Bottom of the lowest band, from local energies, in a square lattice with plane group p4mm

A particle in the infinite continuum has H = −∇² + V, where

V = 3 C₁ + 0.8 C₂ − 1.5 C₃
C₁ = cos x cos y
C₂ = cos 2x cos y + cos x cos 2y
C₃ = cos 2x cos 2y

Lengths are in units of a/2π and energies of (2πħ/a)²/2m, for a square of side a. Reciprocal vectors G = (h, j) have integer entries, and |G|² = h² + j². Bound the least energy E₀, which is measured from V's mean.

Bounds are rounded outwards (lower ones down, upper ones up). Percentages come from the printed numbers.

Term by term V ≥ −(3×1 + 0.8×2 + 1.5×1) = −6.1, and subdividing the cell proves V ≥ v = −4.51. To improve on E₀ ≥ −4.51, write H = (∇ + ∇S)†·(∇ + ∇S) + ε, with S real and periodic. Here ε = V + ∇²S − |∇S|² is the local energy of exp(−S). The first term is nonnegative and annihilates exp(−S), so min ε ≤ E₀ ≤ max ε (Barta).

Build S from C₁, C₂ and C₃. Each symmetrized wave C below has −∇²C = tC, so its coefficient in ∇Cᵢ·∇Cⱼ is that in CᵢCⱼ times (tᵢ + tⱼ − t)/2.

wave | t | size at most
C₁ | 2 | 1
C₂ | 5 | 2
C₃ | 8 | 1
C₄ = cos x + cos y | 1 | 2
C₅ = cos 2x + cos 2y | 4 | 2
C₆ = cos 3x + cos 3y | 9 | 2
C₇ = cos 3x cos y + cos x cos 3y | 10 | 2
C₈ = cos 3x cos 2y + cos 2x cos 3y | 13 | 2
C₉ = cos 4x + cos 4y | 16 | 2
C₁₀ = cos 4x cos y + cos x cos 4y | 17 | 2
C₁₁ = cos 3x cos 3y | 18 | 1
C₁₂ = cos 4x cos 2y + cos 2x cos 4y | 20 | 2
C₁₃ = cos 4x cos 3y + cos 3x cos 4y | 25 | 2
C₁₄ = cos 4x cos 4y | 32 | 1

C₁² = 1/4 + (1/4) C₅ + (1/4) C₃, so |∇C₁|² = 1/2 − (1/2) C₃
C₁C₂ = (1/4) C₄ + (1/4) C₂ + (1/4) C₆ + (1/4) C₈, so ∇C₁·∇C₂ = (3/4) C₄ + (1/4) C₂ − (1/4) C₆ − (3/4) C₈
C₁C₃ = (1/4) C₁ + (1/4) C₇ + (1/4) C₁₁, so ∇C₁·∇C₃ = C₁ − C₁₁
C₂² = 1/2 + (1/2) C₁ + (1/4) C₅ + (1/2) C₇ + (1/4) C₉ + (1/2) C₁₁ + (1/4) C₁₂, so |∇C₂|² = 5/2 + 2 C₁ + (3/4) C₅ − (3/4) C₉ − 2 C₁₁ − (5/4) C₁₂
C₂C₃ = (1/4) C₄ + (1/4) C₆ + (1/4) C₁₀ + (1/4) C₁₃, so ∇C₂·∇C₃ = (3/2) C₄ + (1/2) C₆ − (1/2) C₁₀ − (3/2) C₁₃
C₃² = 1/4 + (1/4) C₉ + (1/4) C₁₄, so |∇C₃|² = 2 − 2 C₁₄

For S = s₁C₁ + s₂C₂ + s₃C₃, ε has mean −0.5 s₁² − 2.5 s₂² − 2 s₃², and its terms include C₁ times 3 − 2 s₁ − 2 s₁s₃ − 2 s₂², C₂ times 0.8 − 5 s₂ − 0.5 s₁s₂ and C₃ times −1.5 − 8 s₃ + 0.5 s₁².

The coefficients 1.5, 0.16 and −0.1875 would make ∇²S cancel V. Tuned for a term-by-term estimate, S = 1.5 C₁ + 0.06 C₂ − 0.04 C₃ gives
ε = −1.1372 + 0.1128 C₁ + 0.455 C₂ − 0.055 C₃ − 0.1278 C₄ − 0.0027 C₅ + 0.0474 C₆ + 0.135 C₈ + 0.0027 C₉ − 0.0024 C₁₀ − 0.1128 C₁₁ + 0.0045 C₁₂ − 0.0072 C₁₃ + 0.0032 C₁₄.
The waves add up to at most 1.854 in size, so E₀ ≥ −3.00.

Tuned for the true minimum, S = 1.3 C₁ + 0.08 C₂ − 0.06 C₃ gives
ε = −0.8682 + 0.5432 C₁ + 0.348 C₂ − 0.175 C₃ − 0.1416 C₄ − 0.0048 C₅ + 0.0568 C₆ + 0.156 C₈ + 0.0048 C₉ − 0.0048 C₁₀ − 0.1432 C₁₁ + 0.008 C₁₂ − 0.0144 C₁₃ + 0.0072 C₁₄.
At (0, π), ε ≈ −1.42, and subdivision proves −1.45 ≤ ε ≤ 0.2 everywhere.

Since min ε is concave in S, it can be maximized numerically, and then proved by subdivision. The listed waves join S in order of their terms' sizes in the last ε above. The shortfall is measured from the upper end of −1.233047 ≤ E₀ ≤ −1.233046, which Ritz's method and a Schur complement give in 493 fully symmetric functions (the ground state is positive, so it has that symmetry).

waves in S | rounded coefficients of C₁, C₂, C₃ | E₀ ≥ | relative shortfall | time
C₁, C₂ and C₃ | 1.3, 0.09, −0.06 | −1.44 | 17% | 39 ms
+ C₄, C₈ | 1.4, 0.09, −0.05 | −1.36 | 10% | 46 ms
+ C₆, C₁₁, C₁₃ | 1.5, 0.10, −0.04 | −1.263 | 2.4% | 74 ms
+ C₅, C₇, C₉, C₁₀, C₁₂, C₁₄ | 1.5, 0.09, −0.04 | −1.2362 | 0.26% | 0.2 s
+ 14 more from the previous row's ε | 1.5, 0.10, −0.04 | −1.23322 | 0.014% | 2.5 s

Second-order perturbation theory gives −3²×(1/4)/2 − 0.8²×(1/2)/5 − 1.5²×(1/4)/8 ≈ −1.259, which is provably too low, by about 2.1% of |E₀|.

Scale V by λ, and compare the first row's bound and relative shortfall with those of the Schur complement on the 6 functions of least t, which lowers λV among the rest to a floor proved afresh for each λ. Barta's bounds use the unrounded coefficients.

λ | E₀ at most | floor of λV | rounded coefficients in S | Barta | Schur
0.25 | −0.081858 | −1.13 | 0.38, 0.035, −0.038 | −0.1287 (57%) | −0.081883 (0.031%)
1 | −1.233046 | −4.51 | 1.3, 0.09, −0.06 | −1.44 (17%) | −1.261 (2.3%)
4 | −10.39 | −18.1 | 3.5, 0.18, −0.06 | −10.68 (2.8%) | −13.7 (32%)
16 | −55.95 | −72.1 | 7.5, 0.37, −0.11 | −56.26 (0.55%) | −78.2 (40%)

Barta's bound is the higher only at λ = 4 and 16.